Lattice gas on the rhombohedral lattice of chains, with a hard core, V₂, V₃, V₄ and V₅

The infinite rhombohedral lattice of chains consists of the integer points (x, y, z) with x − y ≡ z mod 3, with metric R² = 10x² + 10xy + 10y² + z². Each site has an occupation n = 0 or 1, and H = Σ V nᵢnⱼ, counting each pair once, with couplings labelled by symmetry class. No two particles may form a pair of class 1.

class | R² | example | pairs per site
1 | 9 | (0,0,0) to (0,0,3) | 1
2 | 11 | (0,0,0) to (1,0,1) | 3
3 | 14 | (0,0,0) to (0,1,2) | 3
4 | 26 | (0,0,0) to (1,0,4) | 3
5 | 30 | (0,0,0) to (1,1,0) | 3

Bound the least energy per site E₀ at each density θ from 0 to close packing, for (V₂, V₃, V₄, V₅) = (12, 8, 7, −4), (5, 3, −2, 2) and (6, 3, −1, 3).

With spatial averages θ = ⟨n⟩ and P = ⟨nᵢnⱼ⟩, the energy per site is E = 3V₂P₂ + 3V₃P₃ + 3V₄P₄ + 3V₅P₅. An inequality that holds in every state of a small cluster can be averaged over all the cluster's symmetry images. That makes it a linear constraint on these moments in any configuration, periodic or not. Below, a, b, c, … are the values on a cluster's sites, in order, and brackets give the classes of their pairs. Coexisting domains of two structures attain the chord between their points (θ, E). Kanamori's method proves a chord to be E₀ by writing E minus the chord as a sum of nonnegative terms.

For (12, 8, 7, −4), E = 36P₂ + 24P₃ + 21P₄ − 12P₅. A search of periodic cells suggests these structures, with moments (θ, P₂, P₃, P₄, P₅):
I: the empty lattice; (0, 0, 0, 0, 0); E = 0
II: particles only where z ≡ 0 mod 5 (5-site cell, space group R-3m); (1/5, 0, 0, 0, 1/5); E = −12/5
III: particles only where z ≡ 0, 2 mod 7 (7-site cell, space group R-3m); (2/7, 0, 1/7, 0, 2/7); E = 0
IV: particles only where z ≡ 0, 1 mod 6 (6-site cell, space group P-3m1); (1/3, 1/6, 0, 0, 1/3); E = 2
V: particles only where z ≡ 0, 1, 2 mod 6 (6-site cell, space group P-3m1); (1/2, 1/3, 1/6, 1/6, 1/2); E = 27/2

On the pair a (0,0,0), b (1,1,0) [in class 5], L₁ = ⟨b(1−a)⟩ = θ − P₅ ≥ 0.
Chord I–II is exact, as E + 12θ = 12L₁ + 36P₂ + 24P₃ + 21P₄ ≥ 0.
On the 5-site cluster a (0,1,−1), b (0,0,0), c (1,0,1), d (0,1,2), e (0,0,3) [ad, be excluded; ab, bc, cd, de in class 2; ac, bd, ce in 3; ae in 4], the integer N = a+b+c+d+e has ⟨N⟩ = 5θ and ⟨N²⟩ = 5θ + 8P₂ + 6P₃ + 2P₄, so (N−1)(N−2) ≥ 0 gives L₂ = 1 − 5θ + 4P₂ + 3P₃ + P₄ ≥ 0.
Chord II–III is exact, as E − (28θ − 8) = 12L₁ + 8L₂ + 4P₂ + 13P₄ ≥ 0.
On the parallelogram a (0,1,−1), b (0,0,0), c (0,1,2), d (0,0,3) [ac, bd excluded; ab, cd in 2; bc in 3; ad in 4], N = a+b+c+d has ⟨N⟩ = 4θ and ⟨N²⟩ = 4θ + 4P₂ + 2P₃ + 2P₄, so (N−1)(N−2) ≥ 0 gives L₃ = 1 − 4θ + 2P₂ + P₃ + P₄ ≥ 0.
Chord III–IV is exact, as E − (42θ − 12) = 12L₁ + 6L₂ + 6L₃ + 9P₄ ≥ 0.
On (0,0,0), (1,0,1), (0,1,2) [ab, bc in 2; ac in 3], (a−b+c)(a−b+c−1) ≥ 0 gives L₄ = θ − 2P₂ + P₃ ≥ 0.
Chord IV–V is exact, as E − (69θ − 21) = 12L₁ + 21L₃ + 3L₄ ≥ 0.
On (0,0,0), (0,0,3) [excluded], L₅ = ⟨(1−a)(1−b)⟩ = 1 − 2θ ≥ 0.
Also 1/2 − θ = (1/2)L₅, so V is close-packed.

So at chemical potential μ the ground state has θ = 1/5 for −12 < μ < 28, θ = 2/7 for 28 < μ < 42 and θ = 1/3 for 42 < μ < 69. A linear program at fixed θ also bounds E₀, starting from the range that the one-site moment leaves each term alone (Fréchet's inequalities). The table gives its bound at the θ of II, III, IV and V as larger clusters are admitted, and the worst gap there, relative to |E| = 27/2 of V.

θ | 1/5 | 2/7 | 1/3 | 1/2 | gap
each term alone (Fréchet) | −12/5 | −24/7 | −4 | −6 | 144%
plus L on ≤ 2 sites | −12/5 | −24/7 | −4 | −6 | 144%
plus L on ≤ 3 sites | −12/5 | −24/7 | −4 | −6 | 144%
plus L on ≤ 4 sites | −12/5 | −6/7 | 2 | 27/2 | 6.3%
plus L on ≤ 5 sites | −12/5 | 0 | 2 | 27/2 | 0

For (5, 3, −2, 2), E = 15P₂ + 9P₃ − 6P₄ + 6P₅. The candidates are:
I: θ = 0, E = 0
VI: particles only where x + 2y + z ≡ 0 mod 5 (5-site cell, space group C2/m); (1/5, 0, 0, 2/15, 1/15); E = −2/5
VII: particles only where z ≡ 0 mod 4 (4-site cell, space group R-3m); (1/4, 0, 0, 1/4, 1/4); E = 0
VIII: particles only where 2x + y − 2z ≡ 0 mod 9 (3-site cell, space group C2/m); (1/3, 1/9, 0, 2/9, 1/9); E = 1
IX: particles only where x + 2y + z ≡ 0, 1 mod 5 (5-site cell, space group C2/m); (2/5, 1/15, 1/5, 4/15, 2/15); E = 2
X: particles only where z ≡ 0 mod 2 (2-site cell, space group R-3m); (1/2, 0, 1/2, 1/2, 1/2); E = 9/2

On the tetrahedron a (2,−1,0), b (0,0,0), c (1,1,0), d (1,0,4) [ad, bd, cd in 4; ab, ac, bc in 5], N = a+b+c−d has ⟨N⟩ = 2θ and ⟨N²⟩ = 4θ − 6P₄ + 6P₅, so N(N−1) ≥ 0 gives L₆ = θ − 3P₄ + 3P₅ ≥ 0.
Chord I–VI is exact, as E + 2θ = 2L₆ + 15P₂ + 9P₃ ≥ 0.
On a (0,1,−4), b (0,1,−1), c (0,0,0), d (1,1,0), e (−1,2,0), f (1,0,1), g (−1,1,1), k (0,2,1), l (0,1,2), m (0,1,5), add these lines, whose means follow the arrows:
  a + m − (c + d + e + f + g + k) − 2(b + l) → −8θ
  bc + bd + be + cf + cg + df + dk + eg + ek + fl + gl + kl → 12P₂
  bf + bg + bk + cl + dl + el → 6P₃
  −(ac + ad + ae + fm + gm + km) → −6P₄
  cd + ce + de + fg + fk + gk → 6P₅
Over 512 allowed states the least sum is −2, so L₇ = 1 − 4θ + 6P₂ + 3P₃ − 3P₄ + 3P₅ ≥ 0.
Chord VI–VII is exact, as E − (8θ − 2) = 2L₇ + 3P₂ + 3P₃ ≥ 0.
On (0,0,0), (1,1,0), (1,0,4) [ac, bc in 4; ab in 5], (a+b−c)(a+b−c−1) ≥ 0 gives L₈ = θ − 2P₄ + P₅ ≥ 0.
Chord VII–VIII is exact, as E − (12θ − 3) = (3/2)L₂ + (3/2)L₇ + (3/2)L₈ ≥ 0.
On the tetrahedron a (0,0,0), b (1,0,1), c (0,1,2), d (0,0,3) [ad excluded; ab, bc, cd in 2; ac, bd in 3], N = a+b+c+d has ⟨N⟩ = 4θ and ⟨N²⟩ = 4θ + 6P₂ + 4P₃, so (N−1)(N−2) ≥ 0 gives L₉ = 1 − 4θ + 3P₂ + 2P₃ ≥ 0.
Chord VIII–IX is exact, as E − (15θ − 4) = L₆ + L₇ + 3L₉ ≥ 0.
On a (0,1,−1), b (0,0,0), c (1,1,0), d (1,0,1), e (0,1,2), f (1,0,4), add:
  f − (b + c + d) − 2(a + e) → −6θ
  ab + ac + de → 3P₂
  ad + be + ce → 3P₃
  −(bf + cf) → −2P₄
  bc → P₅
Over 36 allowed states the least sum is −2, so L₁₀ = 2 − 6θ + 3P₂ + 3P₃ − 2P₄ + P₅ ≥ 0.
Chord IX–X is exact, as E − (25θ − 8) = 6L₃ + 5L₈ + L₁₀ ≥ 0.
So θ = 1/5 for −2 < μ < 8, θ = 1/4 for 8 < μ < 12, θ = 1/3 for 12 < μ < 15 and θ = 2/5 for 15 < μ < 25. At θ = 1/2 the linear program's bound, with Fréchet's inequalities always kept, drops from 9/2 to 7/2 without L₃, 4 without L₈ and 57/14 without L₁₀. No other single L matters there.

For (6, 3, −1, 3), E = 18P₂ + 9P₃ − 3P₄ + 9P₅. The candidates are:
I: θ = 0, E = 0
XI: particles only where 2x − 5y + 4z ≡ 0 mod 18 (6-site cell, space group P-1); (1/6, 0, 0, 1/18, 0); E = −1/6
XII: particles only where y + 2z ≡ 0 mod 4 (4-site cell, space group C2/m); (1/4, 0, 1/12, 1/12, 0); E = 1/2
XIII: particles only where 2x − 5y + 4z ≡ 0, 3 mod 18 (6-site cell, space group P-1); (1/3, 1/18, 1/9, 1/6, 1/18); E = 2
IX: θ = 2/5, E = 17/5
XIV: particles only where y + 2z ≡ 0, 1 mod 4 (4-site cell, space group C2/c); (1/2, 1/6, 1/3, 1/3, 1/6); E = 13/2

Chord I–XI is exact, as E + θ = L₆ + 18P₂ + 9P₃ + 6P₅ ≥ 0.
On a (0,1,−1), b (0,0,0), c (1,1,0), d (−1,2,0), e (1,0,1), f (−1,1,1), g (0,2,1), k (0,1,2), l (0,0,3), m (1,1,3), o (−1,2,3), add:
  −3(a + b + c + d + e + f + g + l + m + o) − 6k → −36θ
  3(ab + ac + ad + be + bf + ce + cg + df + dg + ek + fk + gk + kl + km + ko) → 45P₂
  3(ae + af + ag + bk + ck + dk + el + em + fl + fo + gm + go) → 36P₃
  3(bc + bd + cd + lm + lo + mo) + ef + eg + fg → 21P₅
Over 648 allowed states the least sum is −6, so L₁₁ = 2 − 12θ + 15P₂ + 12P₃ + 7P₅ ≥ 0.
Chord XI–XII is exact, as E − (8θ − 3/2) = L₆ + (3/4)L₁₁ + (27/4)P₂ + (3/4)P₅ ≥ 0.
On the tetrahedron a (2,−1,0), b (0,0,0), c (1,1,0), d (1,0,1) [ad, bd, cd in 2; ab, ac, bc in 5], N = a+b+c+d has ⟨N⟩ = 4θ and ⟨N²⟩ = 4θ + 6P₂ + 6P₅, so (N−1)(N−2) ≥ 0 gives L₁₂ = 1 − 4θ + 3P₂ + 3P₅ ≥ 0.
On a (0,1,−1), b (0,0,0), c (1,1,0), d (1,0,1), e (0,1,2) [ae excluded; ab, ac, bd, cd, de in 2; ad, be, ce in 3; bc in 5], N = a+b+c+d+e has ⟨N⟩ = 5θ and ⟨N²⟩ = 5θ + 10P₂ + 6P₃ + 2P₅, so (N−1)(N−2) ≥ 0 gives L₁₃ = 1 − 5θ + 5P₂ + 3P₃ + P₅ ≥ 0.
Chord XII–XIII is exact, as E − (18θ − 4) = L₆ + L₁₂ + 3L₁₃ ≥ 0.
On the sites of L₁₁, add:
  −2(b + c + d + l + m + o) − 3(e + f + g) − 4a − 7k → −32θ
  3(ek + fk + gk) + 2(kl + km + ko) + ab + ac + ad + be + bf + ce + cg + df + dg → 24P₂
  2(bk + ck + dk) + ae + af + ag + el + em + fl + fo + gm + go → 15P₃
  al + am + ao → 3P₄
  ef + eg + fg → 3P₅
Over 648 allowed states the least sum is −7, so L₁₄ = 7 − 32θ + 24P₂ + 15P₃ + 3P₄ + 3P₅ ≥ 0.
Chord XIII–IX is exact, as E − (21θ − 5) = L₆ + (1/2)L₇ + L₁₂ + (1/2)L₁₄ ≥ 0.
Chord IX–XIV is exact, as E − (31θ − 9) = 3L₃ + L₈ + 2L₁₀ + 2L₁₂ ≥ 0.
So θ = 1/6 for −1 < μ < 8, θ = 1/4 for 8 < μ < 18, θ = 1/3 for 18 < μ < 21 and θ = 2/5 for 21 < μ < 31. At θ = 1/2 the linear program's bound drops from 13/2 to 43/7 without L₃ and 77/12 without L₈. No other single L matters there.

The searches whose results were kept took 2 s.